Sum-rule bounds on the π polarizability of 1H-1,2,3-triazole

1H-1,2,3-Triazole, C₂H₃N₃, is the planar ring NH–N–N–CH–CH, numbered 1 to 5 in that order. The ring atoms lie on a circle in the yz plane, with z pointing from its centre to N1 and numbers increasing from +z towards +y, and outside bonds are radial. It has N1–N2 = 1.34, N2–N3 = 1.29, N3–C4 = 1.36, C4–C5 = 1.38, C5–N1 = 1.35, N–H = 1.01 and C–H = 1.09 Å. Ĥ is the Coulomb Hamiltonian of 6 π electrons (30 more are frozen) in 5 orbitals: π₁² π₂² π₃² of Hartree–Fock (RHF) in cc-pVDZ, and the 2 virtual π combinations closest to the STO-3G space. Its rounded integrals define a finite-basis problem, not the continuum one. Energies are in Eh, with totals counted from E(RHF) = −240.786 Eh. The Fock levels are π₁ −0.641 (38% on N1), π₂ −0.422 (41% on N3), π₃ −0.357 (36% on C4), π₄ 0.228 (37% on N2) and π₅ 0.318 (45% on C4). Percentages are uncertified weights of orbitals on atoms and, below, of vectors in excitations i → a of the RHF determinant (only the largest are listed).

ψ is the lowest of 50 ¹A′ states (in Cs). An excited state n, at ω above it, has strength s = |⟨n|Z|ψ⟩|², where Z sums the electrons' coordinates. Bound α_zz = 2Σs/ω, and likewise α_yy, in atomic units, from the sums m_k = Σsωᵏ, which are expectation values in ψ, and a sharp floor under ω. Bounds are rounded outwards. Widths are taken from the printed bounds; other table entries, intermediate steps and diagnostics use unrounded values.

Z takes ψ into 49 excited ¹A′ states, as 49% π₂ → π₄ and 42% π₃ → π₅. The lowest (35% π₃ → π₄) has ω ≥ Δ = 0.305. Both ψ and Δ come from an untimed diagonalization, and are then verified. The sums are m₀ = 3.34281, m₁ = 1.59096, m₂ = 0.784442 and m₃ = 0.407101. Putting every ω at Δ gives Unsöld's α_zz ≤ 2m₀/Δ = 6.6856/0.305 ≈ 22.0. The mean is a₁ = m₁/m₀ = 0.47593, so by convexity α_zz ≥ 6.6856/0.47593 ≈ 14.04. With the variance b₁² = m₂/m₀ − a₁² ≈ 0.00815, the worst case is a 2×2 matrix with elements a₁, b₁ and a* that has one level at Δ. That needs a* = 0.305 + 0.00815/(0.47593 − 0.305) ≈ 0.3527, so α_zz ≤ 6.6856/(0.47593 − 0.00815/0.3527) ≈ 14.77. From m₃ the true element is a₂ ≈ 0.7628, and 6.6856/(0.47593 − 0.00815/0.7628) ≈ 14.370 is a lower bound again. In general the sums through m_2k fix k Lanczos steps, and α_zz = 2m₀/(a₁ − b₁²/(a₂ − b₂²/…)). As the derivatives of 1/ω alternate in sign, this is too low when cut off after a_k (Gauss), and too high when closed by the a* that puts a pole at Δ (Radau):
k | a_k | b_k | a* | α_zz ≥ | ≤ | width/middle
1 | 0.4759 | 0.09029 | 0.3527 | 14.04 | 14.77 | 5.1%
2 | 0.7628 | 0.2471 | 0.4539 | 14.370 | 14.442 | 0.50%
3 | 0.9620 | 0.4101 | 0.6361 | 14.400 | 14.413 | 0.090%
4 | 1.142 | 0.5180 | 0.8350 | 14.4061 | 14.4092 | 0.022%

The 4 steps take 0.7 ms. At k = 2, Gauss puts the rounded strengths 3.086 at 0.450 and 0.257 at 0.789, and Radau 0.231 at 0.305, 3.005 at 0.474 and 0.107 at 0.914. The uncertified spectrum's main lines are 2.21 at 0.439 (31% π₂ → π₄), 0.447 at 0.476 (50% π₂ → π₅) and 0.371 at 0.548 (46% π₁ → π₄). Radau's pole at Δ gives 10% of its bound, but the real level only 2.7% of α_zz. The upper side has 46% of the unrounded slack. The oscillator strengths sum to 2m₁ = 3.18, against 6 active electrons.

Y takes ψ into 49 excited ¹A′ states, as 59% π₃ → π₄ and 32% π₂ → π₅. The lowest (35% π₃ → π₄) has ω ≥ Δ = 0.305. Here m₀ = 2.792, so α_yy ≤ 5.585/0.305 ≈ 18.4, and then:
k | a_k | b_k | a* | α_yy ≥ | ≤ | width/middle
1 | 0.4604 | 0.09572 | 0.3640 | 12.13 | 12.84 | 5.7%
2 | 0.7330 | 0.3485 | 0.6340 | 12.46 | 12.60 | 1.1%
3 | 0.9208 | 0.3985 | 0.8587 | 12.546 | 12.572 | 0.21%

By each table's last row, the difference α_zz − α_yy lies in [1.8341, 1.8632], and its sign is settled at k = 1. At a frequency ν < 0.305, 2/ω becomes 1/(ω − ν) + 1/(ω + ν). At k = 4, the ν² coefficient of α_zz lies in [70.48, 70.87], and α_zz(ν) in:
ν | k = 1 | k = 2 | k = 4
0.091 | [14.58, 15.55] | [14.96, 15.08] | [15.0157, 15.0230]
0.18 | [16.3, 18.7] | [17.02, 17.41] | [17.149, 17.194]
0.27 | [20.7, 35.8] | [22.1, 26.1] | [22.70, 23.61]